A random-field ferromagnet on the checkerboard lattice, repeating every 18 sites

The infinite checkerboard lattice consists of the integer points (x, y) with x + y odd, with metric R² = x² + y². Only symmetries that also keep the grid of points with x and y both even count. Spins σ = ±1 have H = −Σ J σσ′ − Σ η σ, with bonds on the pairs at R² = 2 and those at 4 with a grid point at their midpoint. The couplings have periods (6,0) and (0,6). A cell's sites are a (1,0), b (3,0), c (5,0), d (0,1), e (2,1), f (4,1), g (1,2), h (3,2), i (5,2), j (0,3), k (2,3), l (4,3), m (1,4), n (3,4), o (5,4), p (0,5), q (2,5), r (4,5). Two letters name a bond, which may cross into the next cell. Unless listed, J = 1 and η = 0.

Sample 1: η = −1 on i, o; η = 1 on n; η = 3 on j, m, r; η = −5 on q; η = 5 on g; η = −6 on a, b; η = 6 on h.
Sample 2: η = 1 on b; η = −2 on a; η = 2 on m; η = −3 on q; η = 3 on l; η = 4 on f; η = 5 on j; η = −6 on d; η = 6 on i.
Sample 3: η = −1 on r; η = 1 on o; η = 3 on e, n; η = 4 on a; η = −5 on l; η = −6 on b; η = 6 on f.
Sample 4: η = −1 on d, k; η = 2 on h; η = −3 on r; η = 3 on f, m; η = 4 on g; η = −5 on b; η = 5 on i, j; η = −6 on p, q; η = 6 on o.

Bound each sample's ground-state energy per cell, E₀, over all configurations of the infinite lattice.

Per cell, E = −S + 2W, where S is the sum of the strengths |J| and |η|, and W is that sum over the broken (positive) terms. A path of bonds between opposite fields, written [a…b], must break a bond or an end's field. If such paths are weighted so that those through each term add to at most its strength, their total weight is at most W. Those tried here repeat no letter and have at most 6 terms.

Sample 1 has S = 94. Its shortest candidates have 3 terms ([br], [gi], [hi], [ij], [jo], [mo], [mq], [no], [nq], [or]), and the best weights give W ≥ 5. Breaking br, mq, nq, i, o in every cell (a single letter is a field) would pay for these, but gives [adg] no break. Allowing up to 4, 5 terms (63, 306 candidates) gives 12, 14.
The certificate puts weight 1 on [br], [hi], [jo], [mq], [nq], [adj], [apj], [acr], [beh], [bfr], [geq], [hkq], [aekg], [bcdg]. So E₀ ≥ −94 + 2·14 = −66.
Setting σ = −1 only on a, b, q breaks ac, ad, ae, ap, bc, be, bf, br, eq, kq, mq, nq, i, o, so W = 14 and E₀ = −66. The shortest paths proved 36% of W.

Sample 2 has S = 86. Its shortest candidates have 3 terms ([ab], [bq], [di], [dj], [mq]), and the best weights give W ≥ 4. Breaking di, dj, mq, b in every cell would pay for these, but gives [apm] no break. Allowing up to 4, 5 terms (34, 182 candidates) gives 32/3, 11.
The certificate puts weight 1 on [bq], [di], [dj], [mq], [apm], [acf], [dgi], [dpj], [lnq], [dabf], [dcrl]. So E₀ ≥ −86 + 2·11 = −64.
Setting σ = +1 on the whole cell breaks a, d, q, so W = 11 and E₀ = −64. The shortest paths proved 36% of W.

Sample 3 has S = 83. Its shortest candidates have 3 terms ([ab], [be], [bf], [fl], [fr], [ln], [lo], [nr], [or]), and the best weights give W ≥ 7. Breaking ab, be, bf, fl, ln, lo, r in every cell would pay for these, but gives [aqb] no break. Allowing up to 4 terms (37 candidates) gives 12.
The certificate puts weight 1 on [ab], [be], [bf], [fl], [lo], [ln], [nr], [acb], [bqe], [brf], [ehl], [fil]. So E₀ ≥ −83 + 2·12 = −59.
Setting σ = +1 on the whole cell breaks b, l, r, so W = 12 and E₀ = −59. The shortest paths proved 58% of W.

Sample 4 has S = 104. Its shortest candidates have 3 terms ([bf], [dg], [di], [dj], [fr], [gk], [hk], [jp], [km], [mp], [mq], [op], [or]), and the best weights give W ≥ 9. Breaking bf, fr, jp, mp, mq, op, or, d, k in every cell would pay for these, but gives [beh] no break. Allowing up to 4, 5 terms (83, 424 candidates) gives 17, 19.
The certificate puts weight 1 on [bf], [dj], [fr], [jp], [km], [mp], [mq], [or], [op], [fcp], [gdp], [hkq], [heq], [onq], [bekg], [brli], [geap], [idaq], [jmnr]. So E₀ ≥ −104 + 2·19 = −66.
Setting σ = −1 only on a, b, c, d, e, p, q, r breaks bf, cf, dg, di, dj, eg, eh, ek, fr, jp, kq, lr, mp, mq, nq, nr, op, or, k, so W = 19 and E₀ = −66. The shortest paths proved 47% of W.

All this took 0.2 s, with the cell's paths already listed.